Ground-state energy of soft matter in the plane with the soft-core repulsion 1/(1 + (r/1.9)⁶)

Identical classical particles lie in the plane at mean density 1, with the pair energy v(r) = 1/(1 + (r/1.9)⁶). They may coincide. Bound e₀, the infimum of the energy per particle e over all periodic configurations, with any cell and any number of particles in it.

Bounds are rounded outwards (lower ones down, upper ones up). Unless stated otherwise, gaps come from the printed bounds, and shares of the gap are rounded so that they add up.

Poisson summation gives, for any smooth and rapidly falling radial h,
e = [ĥ(0) − h(0)]/2 + ½ Σ n (v − h)(r) + ½ Σ m ĥ(k),
where n is the mean number of partners at distance r, m ≥ 0 is the Bragg intensity at |k| > 0 (1 for each reciprocal vector of a lattice), and transforms use exp(−2πik·x). The first term is Cohn and Kumar's bound if h ≤ v and ĥ ≥ 0. Numerically v̂(0) = 13.714, and v̂ dips to −0.61 at k = 0.41, so h = v isn't allowed. The triangular crystal has its first Bragg shell at 1.075, and putting that at the dip would take (1.075/0.41)² = 6.9 particles per site.

The best trial crystal from a wider scan, and four of its rivals, with each pair on a site costing v(0) = 1. Both v and e use the unrounded r, and e covers all shells, with the tail bounded.
crystal | per site | first three r (n) on other sites | v(r) | e, at most
triangular | 7 | 2.843 (42), 4.924 (42), 5.686 (42) | 0.0818, 0.00329, 0.00139 | 4.83475
triangular | 6 | 2.632 (36), 4.559 (36), 5.264 (36) | 0.124, 0.00521, 0.00221 | 4.8898
triangular | 8 | 3.039 (48), 5.264 (48), 6.079 (48) | 0.0563, 0.00221, 0.000932 | 4.942
square | 7 | 2.646 (28), 3.742 (28), 5.292 (28) | 0.121, 0.0169, 0.00214 | 5.001
square | 6 | 2.449 (24), 3.464 (24), 4.899 (24) | 0.179, 0.0265, 0.00339 | 5.068

A certificate of degree 3. With x = 0.15πr² and y = πk²/0.15, the transform takes x, x², x³ times e⁻ˣ to 1 − y, 2 − 4y + y², 6 − 18y + 9y² − y³ times 0.15^(−1) e⁻ʸ. So
h = (0.9996 + 0.3687x + 0.1225x² − 0.009129x³) e⁻ˣ has
ĥ = 0.15^(−1) (1.558526 − 0.694378y + 0.040339y² + 0.009129y³) e⁻ʸ.
Interval arithmetic proves h ≤ v and ĥ ≥ 0. It's nearly tight at r = 0 (v = 1.000, h = 0.9996), r = 2.78 (v = 0.09249, h = 0.09239) and k = 0.42 (ĥ = 0.00068). With ĥ(0) = 10.390 it gives e₀ ≥ 4.69.

Higher degrees, verified in the same way, with the best of five widths. Gaps are relative to the correlation energy, 2.022, by which the upper bound undercuts the 6.857 of uncorrelated particles. The shells (uncertified) are the first with a weight over 0.001 in the relaxed optimum, the cheapest n, m ≥ 0 that obey Poisson's formula to that degree. No configuration need have them.
degree | x/πr² | r (n) | k (m) | lower bound | gap | seconds (for that width)
3 | 0.15 | 0 (5.57), 2.778 (41.2) | 0.423 (6.26) | 4.700 | 6.7% | 0.07
7 | 0.08 | 0 (5.77), 2.8 (40.9), 4.997 (62.2) | 0.413 (6.04) | 4.8163 | 0.91% | 0.1
15 | 0.08 | 0 (5.78), 2.798 (40.7), 4.878 (44.8) | 0.413 (6.01), 0.723 (7.4) | 4.82710 | 0.38% | 0.2
27 | 0.08 | 0 (5.78), 2.799 (40.7), 4.847 (40.6) | 0.413 (6), 0.715 (5.99) | 4.82979 | 0.25% | 0.3
41 | 0.08 | 0 (5.78), 2.799 (40.7), 4.848 (40.7) | 0.413 (6), 0.715 (6) | 4.83037 | 0.22% | 0.8
So 4.83037 ≤ e₀ ≤ 4.83475.

The gap, from unrounded values, shell by shell in the best trial state:
shell | n or m | share of gap
r = 0 | 6 | under 0.1%
r = 2.843 | 42 | 46.8%
r = 4.924 | 42 | 0.7%
k = 0.406 | 6 | 39.5%
k = 0.703 | 6 | 1.2%
k = 0.812 | 6 | 0.1%
Farther shells supply 11.7%.

The last h also proves e₀ ≥ 5.33037ρ − 0.5 at every density ρ. If no two particles are closer than r₀, h ≤ v is only needed beyond it, and degree 41 gives e ≥ 4.83259 for r₀ = 0.05 and e ≥ 4.83929 for r₀ = 0.1. So no configuration that keeps all particles 0.1 apart can reach e₀.